Keeping one direction of a positive remainder for a particle on the 4-sphere

(a) A particle on the unit 4-sphere has H = −∇² + V with V = cos θ − 2 cos²θ (ħ²/2m = 1), where θ is the angle from a pole. E₀ is its lowest energy. Compare V with a solvable potential, then improve that bound by the Cauchy–Schwarz inequality.
(b) As in (a), with V = cos θ − 4 cos²θ.
(c) As in (a), with V = cos θ − 6 cos²θ.

Bounds are rounded outwards (lower ones down, upper ones up). Percentages come from the rounded numbers as printed.

(a) The ground state has no node, so work among functions of θ alone. Here ∇²ψ = ψ″ + 3ψ′ cot θ, with weight sin³θ. With c = cos θ ∈ [−1, 1], V = c − 2c².

Without V, H₀ has the levels n(n + 3), with φ = 1 at energy e₀ = 0 and a gap Δ = 4 above it. The remainder P = V + 3 is nonnegative,
  V + 3 = −2c² + c + 3 = (c + 1)(3 − 2c) ≥ 0
and dropping it gives E₀ ≥ −3.

Keep instead P ≥ |Pφ⟩⟨Pφ|/⟨P⟩ and H₀ ≥ e₀ + Δ(1 − |φ⟩⟨φ|). Their sum exceeds e₀ by at least the lower eigenvalue δ of a 2 × 2 matrix on the span of φ and Pφ, with trace Δ + ⟨P²⟩/⟨P⟩ and determinant Δ⟨P⟩. Averaging over the normalized measure, ⟨cⁿ⁺²⟩/⟨cⁿ⟩ = (n + 1)/(n + 5) and odd moments vanish, so ⟨c²⟩ = 1/5 and ⟨c⁴⟩ = 3/35. Then
  ⟨P⟩ = ⟨−2c² + c + 3⟩ = −2/5 + 3 = 13/5
  ⟨P²⟩ = ⟨4c⁴ − 4c³ − 11c² + 6c + 9⟩ = 12/35 − 11/5 + 9 = 50/7
  trace = 4 + (50/7)/(13/5) = 614/91 and determinant = 52/5
so E₀ ≥ −3 + δ = −3 + 307/91 − √((307/91)² − 52/5) > −0.6171. From above, φ itself gives E₀ ≤ −3 + 13/5 = −2/5 = −0.4.

Take ψ = 1 − c/3 + c²/3, so that ψ′ = (1/3 − 2c/3) sin θ. With ⟨c⁶⟩ = 1/21 as well,
  norm = ⟨c⁴/9 − 2c³/9 + 7c²/9 − 2c/3 + 1⟩ = 1/105 + 7/45 + 1 = 367/315
  kinetic = ⟨−4c⁴/9 + 4c³/9 + c²/3 − 4c/9 + 1/9⟩ = −4/105 + 1/15 + 1/9 = 44/315
  potential = ⟨−2c⁶/9 + 5c⁵/9 − 16c⁴/9 + 19c³/9 − 8c²/3 + c⟩ = −2/189 − 16/105 − 8/15 = −94/135
and E₀ ≤ (44/315 − 94/135)/(367/315) = −526/1101 < −0.4777.

So −0.6171 ≤ E₀ ≤ −0.4777, a gap of 5.5% of the zero-point energy (2.52). Numerically (uncertified) E₀ ≈ −0.48061. On the same scale the lower bounds −3.0000 and −0.6171 miss it by 100% and 5.4%, and the upper bounds −0.4000 and −0.4777 by 3.2% and 0.12%. The projection recovers 95% of what dropping P lost.

(b) With c = cos θ ∈ [−1, 1], V = c − 4c².

Without V, H₀ has the levels n(n + 3), with φ = 1 at energy e₀ = 0 and a gap Δ = 4 above it. The remainder P = V + 5 is nonnegative,
  V + 5 = −4c² + c + 5 = (c + 1)(5 − 4c) ≥ 0
and dropping it gives E₀ ≥ −5.

Averaging over the normalized measure, ⟨cⁿ⁺²⟩/⟨cⁿ⟩ = (n + 1)/(n + 5) and odd moments vanish, so ⟨c²⟩ = 1/5 and ⟨c⁴⟩ = 3/35. Then
  ⟨P⟩ = ⟨−4c² + c + 5⟩ = −4/5 + 5 = 21/5
  ⟨P²⟩ = ⟨16c⁴ − 8c³ − 39c² + 10c + 25⟩ = 48/35 − 39/5 + 25 = 130/7
  trace = 4 + (130/7)/(21/5) = 1238/147 and determinant = 84/5
so E₀ ≥ −5 + δ = −5 + 619/147 − √((619/147)² − 84/5) > −1.755. From above, φ itself gives E₀ ≤ −5 + 21/5 = −4/5 = −0.8.

Take ψ = 1 − c/2 + c²/2, so that ψ′ = (1/2 − c) sin θ. With ⟨c⁶⟩ = 1/21 as well,
  norm = ⟨c⁴/4 − c³/2 + 5c²/4 − c + 1⟩ = 3/140 + 1/4 + 1 = 89/70
  kinetic = ⟨−c⁴ + c³ + 3c²/4 − c + 1/4⟩ = −3/35 + 3/20 + 1/4 = 11/35
  potential = ⟨−c⁶ + 9c⁵/4 − 11c⁴/2 + 21c³/4 − 5c² + c⟩ = −1/21 − 33/70 − 1 = −319/210
and E₀ ≤ (11/35 − 319/210)/(89/70) = −253/267 < −0.947.

So −1.755 ≤ E₀ ≤ −0.947, a gap of 20% of the zero-point energy (4.04). Numerically (uncertified) E₀ ≈ −0.9583. On the same scale the lower bounds −5.000 and −1.755 miss it by 100% and 20%, and the upper bounds −0.800 and −0.947 by 3.9% and 0.28%. The projection recovers 80% of what dropping P lost. Temple's inequality can't use this φ and this gap, because ⟨P⟩ ≥ Δ.

(c) With c = cos θ ∈ [−1, 1], V = c − 6c².

Without V, H₀ has the levels n(n + 3), with φ = 1 at energy e₀ = 0 and a gap Δ = 4 above it. The remainder P = V + 7 is nonnegative,
  V + 7 = −6c² + c + 7 = (c + 1)(7 − 6c) ≥ 0
and dropping it gives E₀ ≥ −7.

Averaging over the normalized measure, ⟨cⁿ⁺²⟩/⟨cⁿ⟩ = (n + 1)/(n + 5) and odd moments vanish, so ⟨c²⟩ = 1/5 and ⟨c⁴⟩ = 3/35. Then
  ⟨P⟩ = ⟨−6c² + c + 7⟩ = −6/5 + 7 = 29/5
  ⟨P²⟩ = ⟨36c⁴ − 12c³ − 83c² + 14c + 49⟩ = 108/35 − 83/5 + 49 = 1242/35
  trace = 4 + (1242/35)/(29/5) = 2054/203 and determinant = 116/5
so E₀ ≥ −7 + δ = −7 + 1027/203 − √((1027/203)² − 116/5) > −3.489. From above, φ itself gives E₀ ≤ −7 + 29/5 = −6/5 = −1.2.

Take ψ = 1 − c/2 + c², so that ψ′ = (1/2 − 2c) sin θ. With ⟨c⁶⟩ = 1/21 as well,
  norm = ⟨c⁴ − c³ + 9c²/4 − c + 1⟩ = 3/35 + 9/20 + 1 = 43/28
  kinetic = ⟨−4c⁴ + 2c³ + 15c²/4 − 2c + 1/4⟩ = −12/35 + 3/4 + 1/4 = 23/35
  potential = ⟨−6c⁶ + 7c⁵ − 29c⁴/2 + 33c³/4 − 7c² + c⟩ = −2/7 − 87/70 − 7/5 = −41/14
and E₀ ≤ (23/35 − 41/14)/(43/28) = −318/215 < −1.479.

So −3.489 ≤ E₀ ≤ −1.479, a gap of 36% of the zero-point energy (5.51). Numerically (uncertified) E₀ ≈ −1.4910. On the same scale the lower bounds −7.000 and −3.489 miss it by 100% and 36%, and the upper bounds −1.200 and −1.479 by 5.3% and 0.22%. The projection recovers 64% of what dropping P lost. Temple's inequality can't use this φ and this gap, because ⟨P⟩ ≥ Δ.